Three-index conditions on a few orbitals: HPCPH with C–P1 at 2.4 Å, (8e, 7o)

The model geometry is C2, with these bond lengths in Å: each C–P 1.64; P1–H1, P2–H2 1.40. Angles: P1–C–P2 180°, H1–P1–C 99°. Dihedral: H1–P1–P2–H2 −93°. From there C–P1 is set to 2.4 Å, the pieces moving rigidly. H is the Coulomb Hamiltonian of 8 electrons in the 7 natural orbitals of a singlet CASSCF/cc-pVDZ solution, with 15 inner orbitals kept full. This finite model is defined by its integrals in double precision, and its lower bounds say nothing about the continuum.

Orbitals (main atomic weights):
1: mixed; P2 3p 58%, P2 3s 19%
2: π(C–P2); P2 3p 50%, C 2p 46%
3: σ(C–P1); P1 3p 36%, C 2p 35%
4: π(C–P1); P1 3p 59%, C 2p 38%
5: π*(C–P1); C 2p 54%, P1 3p 40%
6: σ*(C–P1); P1 3p 53%, C 2p 22%
7: π*(C–P2); C 2p 51%, P2 3p 43%

The determinant Φ with occupations |2222000⟩ lies at −720.2484 hartree. E is H's lowest singlet eigenvalue, in millihartree (mEh) from there, and −E will be called the correlation energy. On which orbitals must T1 and T2′ be imposed to mend the DQG lower bound?

Energy bounds are rounded outwards (lower ones down, upper ones up). The gaps and percentages that follow come from the printed numbers.

⟨H⟩ is linear in the one- and two-electron density matrices (the moments), so its minimum under conditions that every state obeys is a lower bound, here certified in interval arithmetic. The minimizing moments are called the optimum. With annihilators a, occupations n = a†a and their total N, ⟨B†B⟩ ≥ 0 for any linear combination B of monomials aa (D), a†a† (Q) or a†a (G). For aaa (T1) or a†aa (T2), the three-electron terms cancel in ⟨B†B + BB†⟩ ≥ 0. T2′ is ⟨B†B + CC†⟩ ≥ 0, where C is of type a†aa and B adds single annihilators to it. The moments are spin-invariant, and obey the sum rules ⟨X(N − 8)⟩ = ⟨XS_z⟩ = 0 for X = 1 or a†a.

Full CI (490 singlet functions) gives a state Ψ with the leading weights |2222000⟩ 0.724, |2220200⟩ 0.126, |2211110⟩ 0.035, |2022002⟩ 0.029, |2202020⟩ 0.018, |2121101⟩ 0.012 and occupations 1.987, 1.882, 1.875, 1.644, 0.360, 0.129, 0.123. Ψ proves E ≤ −159.584 and is numerically exact, so a lower bound's gap to that is its own slack. DQG gives E ≥ −176.78 in 0.3 s, a gap of 17.196 mEh, or 11% of the correlation energy.

Restricted to k orbitals, T1 and T2′ are matrices with one row for each operator, or k(2k² − k + 1) spin-adapted rows. The DQG optimum, with (uncertified) occupations 1.968, 1.872, 1.865, 1.669, 0.339, 0.147, 0.140, violates them by over 10⁻⁵ on 3 of the 21 pairs, 23 of the 35 triples and 34 of the 35 quadruples of orbitals. An eigenvalue is the least value of a condition's mean square over B with coefficients of norm 1. Each line below adds the conditions on one of the most violated sets to DQG, or on all sets of a size at once, as separate matrices.
orbitals | rows | lowest eigenvalue | E ≥ | DQG gap closed
{4,6} | 14 | −0.0072 | −176.76 | 0.1%
{3,5} | 14 | −0.0026 | −176.78 | 0%
{3,6,7} | 48 | −0.014 | −176.29 | 2.8%
{4,6,7} | 48 | −0.013 | −176.67 | 0.6%
{4,5,6} | 48 | −0.011 | −176.62 | 0.9%
{3,4,5,6} | 116 | −0.031 | −175.20 | 9.2%
{2,3,6,7} | 116 | −0.022 | −174.82 | 11%
{2,4,5,7} | 116 | −0.019 | −176.13 | 3.8%
{4,5,6,7} | 116 | −0.018 | −176.34 | 2.6%
all pairs | 294 | – | −176.74 | 0.2%
all triples | 1680 | – | −175.21 | 9.1%
all quadruples | 4060 | – | −171.09 | 33%

Now grow the best of those quadruples, 2 [π(C–P2)], 3 [σ(C–P1)], 6 [σ*(C–P1)] and 7 [π*(C–P2)], by adding each time the orbital that exposes the lowest eigenvalue. The DQG optimum violates T1 on the set. Take B₁ = a₆↓a₆↑a₂↑ and B₂ = a₇↓a₆↑a₃↑ (braces are anticommutators).
rounded mean of | Ψ | DQG
{B₁†, B₁} = n₂↑n₆↑n₆↓ + (1−n₂↑)(1−n₆↑)(1−n₆↓) = 1 − n₂↑ − n₆↑ − n₆↓ + n₂↑n₆↑ + n₂↑n₆↓ + n₆↑n₆↓ | 0.072 | 0.083
{B₂†, B₂} = n₃↑n₆↑n₇↓ + (1−n₃↑)(1−n₆↑)(1−n₇↓) | 0.018 | 0.000
{B₁†, B₂} = [n₆↑ + (1−n₆↑)]a†₂↑a†₆↓a₇↓a₃↑ = a†₂↑a†₆↓a₇↓a₃↑ | 0.025 | 0.025
In the last column B₂ has a mean square of about zero, which by Cauchy–Schwarz leaves no room for such a cross term. For B = B₁ − 3B₂, ⟨B†B + BB†⟩ = 0.083 + 9×0.000 − 6×0.025 = −0.067, against 0.084 in Ψ.
The DQG optimum violates T2′ on the set. Take B₁ = a†₇↓a₆↓a₆↑ and B₂ = a†₂↑a₆↑a₃↑.
rounded mean of | Ψ | DQG
{B₁†, B₁} = n₆↑n₆↓(1−n₇↓) + (1−n₆↑)(1−n₆↓)n₇↓ = n₇↓ + n₆↑n₆↓ − n₆↑n₇↓ − n₆↓n₇↓ | 0.077 | 0.076
{B₂†, B₂} = (1−n₂↑)n₃↑n₆↑ + n₂↑(1−n₃↑)(1−n₆↑) | 0.020 | 0.003
{B₁†, B₂} = −[n₆↑ + (1−n₆↑)]a†₂↑a†₆↓a₇↓a₃↑ = −a†₂↑a†₆↓a₇↓a₃↑ | −0.025 | −0.025
In the last column the cross term's size exceeds the Cauchy–Schwarz limit √(0.076×0.003) = 0.015. For B = B₁ + 3B₂, ⟨B†B + BB†⟩ = 0.076 + 9×0.003 − 6×0.025 = −0.047, against 0.107 in Ψ. With 116 rows on {2,3,6,7} (0.4 s), E ≥ −174.82: 11% of the DQG gap is closed.

Adding orbital 1, 4 or 5 would expose an eigenvalue of −0.014, −0.017 or −0.016, so 4 [π(C–P1)] is next. The previous optimum violates T1 on the enlarged set. Take B₁ = a₆↑a₄↓a₃↑ and B₂ = a₆↓a₄↑a₃↑.
rounded mean of | Ψ | optimum
{B₁†, B₁} = n₃↑n₄↓n₆↑ + (1−n₃↑)(1−n₄↓)(1−n₆↑) = 1 − n₃↑ − n₄↓ − n₆↑ + n₃↑n₄↓ + n₃↑n₆↑ + n₄↓n₆↑ | 0.022 | 0.010
{B₂†, B₂} = n₃↑n₄↑n₆↓ + (1−n₃↑)(1−n₄↑)(1−n₆↓) | 0.009 | 0.003
{B₁†, B₂} = [n₃↑ + (1−n₃↑)]a†₄↓a†₆↑a₆↓a₄↑ = a†₄↓a†₆↑a₆↓a₄↑ | 0.003 | 0.010
In the last column the cross term's size exceeds the Cauchy–Schwarz limit √(0.010×0.003) = 0.005. For B = B₁ − B₂, ⟨B†B + BB†⟩ = 0.010 + 0.003 − 2×0.010 = −0.007, against 0.025 in Ψ.
The previous optimum violates T2′ on the enlarged set. Take B₁ = a†₆↓a₆↑a₃↑ and B₂ = a†₄↓a₄↑a₃↑.
rounded mean of | Ψ | optimum
{B₁†, B₁} = n₃↑n₆↑(1−n₆↓) + (1−n₃↑)(1−n₆↑)n₆↓ = n₆↓ + n₃↑n₆↑ − n₃↑n₆↓ − n₆↑n₆↓ | 0.0253 | 0.0189
{B₂†, B₂} = n₃↑n₄↑(1−n₄↓) + (1−n₃↑)(1−n₄↑)n₄↓ | 0.0088 | 0.0020
{B₁†, B₂} = [n₃↑ + (1−n₃↑)]a†₄↓a†₆↑a₆↓a₄↑ = a†₄↓a†₆↑a₆↓a₄↑ | 0.0032 | 0.0102
In the last column the cross term's size exceeds the Cauchy–Schwarz limit √(0.0189×0.0020) = 0.0061. For B = B₁ − 2B₂, ⟨B†B + BB†⟩ = 0.0189 + 4×0.0020 − 4×0.0102 = −0.0139, against 0.0477 in Ψ. With 230 rows on {2,3,4,6,7} (0.7 s), E ≥ −173.14: 21% of the DQG gap is closed.

Adding orbital 1 or 5 would expose an eigenvalue of −0.017 or −0.031, so 5 [π*(C–P1)] is next. The previous optimum violates T1 on the enlarged set. Take B₁ = a₅↓a₅↑a₃↑ and B₂ = a₆↑a₅↓a₄↑.
rounded mean of | Ψ | optimum
{B₁†, B₁} = n₃↑n₅↑n₅↓ + (1−n₃↑)(1−n₅↑)(1−n₅↓) = 1 − n₃↑ − n₅↑ − n₅↓ + n₃↑n₅↑ + n₃↑n₅↓ + n₅↑n₅↓ | 0.1629 | 0.1724
{B₂†, B₂} = n₄↑n₅↓n₆↑ + (1−n₄↑)(1−n₅↓)(1−n₆↑) | 0.0269 | 0.0187
{B₁†, B₂} = −[n₅↓ + (1−n₅↓)]a†₃↑a†₅↑a₆↑a₄↑ = −a†₃↑a†₅↑a₆↑a₄↑ | 0.0554 | 0.0613
In the last column the cross term's size exceeds the Cauchy–Schwarz limit √(0.1724×0.0187) = 0.0568. For B = B₁ − 3B₂, ⟨B†B + BB†⟩ = 0.1724 + 9×0.0187 − 6×0.0613 = −0.0271, against 0.0726 in Ψ.
The previous optimum violates T2′ on the enlarged set. Take B₁ = a†₂↓a₄↓a₄↑ and B₂ = a†₇↑a₅↑a₄↑.
rounded mean of | Ψ | optimum
{B₁†, B₁} = (1−n₂↓)n₄↑n₄↓ + n₂↓(1−n₄↑)(1−n₄↓) = n₂↓ − n₂↓n₄↑ − n₂↓n₄↓ + n₄↑n₄↓ | 0.1821 | 0.1754
{B₂†, B₂} = n₄↑n₅↑(1−n₇↑) + (1−n₄↑)(1−n₅↑)n₇↑ | 0.0178 | 0.0062
{B₁†, B₂} = [n₄↑ + (1−n₄↑)]a†₄↓a†₇↑a₅↑a₂↓ = a†₄↓a†₇↑a₅↑a₂↓ | 0.0375 | 0.0430
In the last column the cross term's size exceeds the Cauchy–Schwarz limit √(0.1754×0.0062) = 0.0330. For B = B₁ − 3B₂, ⟨B†B + BB†⟩ = 0.1754 + 9×0.0062 − 6×0.0430 = −0.0268, against 0.1173 in Ψ. With 402 rows on {2,3,4,5,6,7} (1.7 s), E ≥ −168.67: 47% of the DQG gap is closed.

Orbital 1 [mixed] comes last. With 644 rows on {1,2,3,4,5,6,7} (5.6 s), E ≥ −161.188: 91% of the DQG gap is closed, and 1.604 mEh (1.0% of the correlation energy) is left.

So 6 of the 7 orbitals, with 62% of the rows, bring 52% of what all 7 gain.